The scattering length of the potential r³/(1 + r)¹⁰ in the s wave, bounded by its Born series

In the continuum in three dimensions, H = −∇² + g v(r) (ħ = 1, mass ½), with v(r) = r³/(1 + r)¹⁰. At zero energy and ℓ = 0 the radial function R approaches 1 − a/r. How tightly do N Born terms confine a at g = −696 and g = 5000, and what changes with v multiplied by 1/(1 + r)²?

Bounds are rounded outwards (lower ones down, upper ones up), as is the limit on the eigenvalues x, but coefficients in formulas go to the nearest. Percentages, except shares of μ, come from the printed numbers.

Expand r R = Σ(−g)ⁿfₙ from the free solution f₀ = y − 1, where y = 1 + r. Later orders are bounded and solve −fₙ₊₁″ = v fₙ with fₙ₊₁(0) = 0. Then a = m₀g − m₁g² + m₂g³ − …, with mₙ = fₙ₊₁(∞).

v f₀ = 1/y⁶ − 4/y⁷ + 6/y⁸ − 4/y⁹ + 1/y¹⁰
f₁ = 1/504 − 1/(20y⁴) + 2/(15y⁵) − 1/(7y⁶) + 1/(14y⁷) − 1/(72y⁸)
m₀ = 1/504 ≈ 0.001984127
v f₁ = 1/(504y⁷) − 1/(168y⁸) + 1/(168y⁹) − 1/(504y¹⁰) − 1/(20y¹¹) + 17/(60y¹²) − 97/(140y¹³) + 19/(20y¹⁴) − 1991/(2520y¹⁵) + 67/(168y¹⁶) − 19/(168y¹⁷) + 1/(72y¹⁸)
f₂ = 1549/771891120 − 1/(15120y⁵) + 1/(7056y⁶) − 1/(9408y⁷) + 1/(36288y⁸) + 1/(1800y⁹) − 17/(6600y¹⁰) + 97/(18480y¹¹) − 19/(3120y¹²) + 1991/(458640y¹³) − 67/(35280y¹⁴) + 19/(40320y¹⁵) − 1/(19584y¹⁶)
m₁ = 1549/771891120 ≈ 2.006760×10⁻⁶
m₂ ≈ 2.270711×10⁻⁹, m₃ ≈ 2.603068×10⁻¹², m₄ ≈ 2.989883×10⁻¹⁵, m₅ ≈ 3.435253×10⁻¹⁸, m₆ ≈ 3.947167×10⁻²¹

These are moments of a positive measure μ on the eigenvalues x of the Birman–Schwinger kernel K = √v (−∇²)⁻¹ √v, and a = ∫ g dμ/(1 + gx). Here Tr K = 1/630 ≈ 0.0015873 and Tr K² = 4217/3087564480 ≈ 1.3658×10⁻⁶, which exceeds each x², so 0 < x < 1/855. For g > −855, Jensen's inequality for dμ shows that (g/504)/(1 + 1549g/1531530) is below a for repulsion and above it for attraction. For x dμ it gives a ≤ g/504 − (2.00676×10⁻⁶ g²)/(1 + 0.00113153g). For (1 − 855x)dμ, whose mean is (m₁ − 855m₂)/(m₀ − 855m₁) ≈ 0.000243348, it gives a ≥ 0.000338849g/(1 + 0.000243348g) + 0.00164528g/(1 + g/855). With m₀m₂ − m₁² ≈ 4.7829×10⁻¹³, m₀m₃ − m₁m₂ ≈ 6.0805×10⁻¹⁶ and m₁m₃ − m₂² ≈ 6.7603×10⁻²⁰, the two-point Gauss rule sharpens the first formula to (g/504 + 5.15619×10⁻⁷ g²)/(1 + 0.00127128g + 1.41342×10⁻⁷ g²). Decimals are shown rounded, while these formulas, the Born sums and the bounds use unrounded ones. The tables use such rules for N moments, fixing nodes at the ends of the range as needed (Radau, Lobatto), and gaps are relative to a as found by direct integration.

At g = −696 the sector has no bound state, since 696 < 855:
N | Born sum | lower | upper | gap
1 | −1.381 | −7.43 | −1.38 | 98%
2 | −2.353 | −6.61 | −4.66 | 32%
3 | −3.119 | −6.45 | −5.95 | 8.1%
4 | −3.729 | −6.35 | −6.1591 | 3.1%
5 | −4.218 | −6.196 | −6.16723 | 0.47%
6 | −4.608 | −6.1689 | −6.1675458 | 0.022%
7 | −4.921 | −6.167577 | −6.16755169 | 0.00041%
Direct integration (uncertified) gives −6.16755181, so the four-term sum misses by 40% and the Gauss rule by 0.14%.

At g = 5000 the series diverges, its radius being below m₀/m₁ ≈ 988.7:
N | Born sum | lower | upper | gap
1 | 9.921 | 1.44 | 9.93 | 399%
2 | −40.25 | 1.63 | 2.60 | 46%
3 | 243.6 | 1.96 | 2.39 | 20%
4 | −1383 | 2.094 | 2.29 | 9.2%
5 | 7960 | 2.101 | 2.1317 | 1.4%
6 | −45720 | 2.12478 | 2.1304 | 0.26%
7 | 262700 | 2.12488 | 2.125423 | 0.026%
Direct integration (uncertified) gives 2.125358, so the upper bound has 84% of the slack at N = 4.

With v multiplied by 1/(1 + r)²:
v f₀ = 1/y⁸ − 4/y⁹ + 6/y¹⁰ − 4/y¹¹ + 1/y¹²
f₁ = 1/2772 − 1/(42y⁶) + 1/(14y⁷) − 1/(12y⁸) + 2/(45y⁹) − 1/(110y¹⁰)
m₀ = 1/2772 ≈ 0.0003607504
m₁ = 2813/26887540680, m₂ ≈ 3.314323×10⁻¹¹, m₃ ≈ 1.060400×10⁻¹⁴
Now Tr K = 1/2310 ≈ 0.00043290, so 0 < x < 1/2310. For g > −2310, 0.000261331g/(1 + 0.000235649g) + 0.0000994194g/(1 + g/2310) ≤ a ≤ g/2772 − (1.04621×10⁻⁷ g²)/(1 + 0.000316793g). At g = −696 that is −0.31661 ≤ a ≤ −0.316097, around the integrated −0.31613916, a gap of 0.16% instead of 8.1%. The Gauss rule (g/2772 + 2.31077×10⁻⁸ g²)/(1 + 0.000354064g + 1.08087×10⁻⁸ g²) gives a ≤ −0.31613881. Numerically, the largest x is 1/3120 instead of 1/870.3, and its share of μ 89% instead of 86%.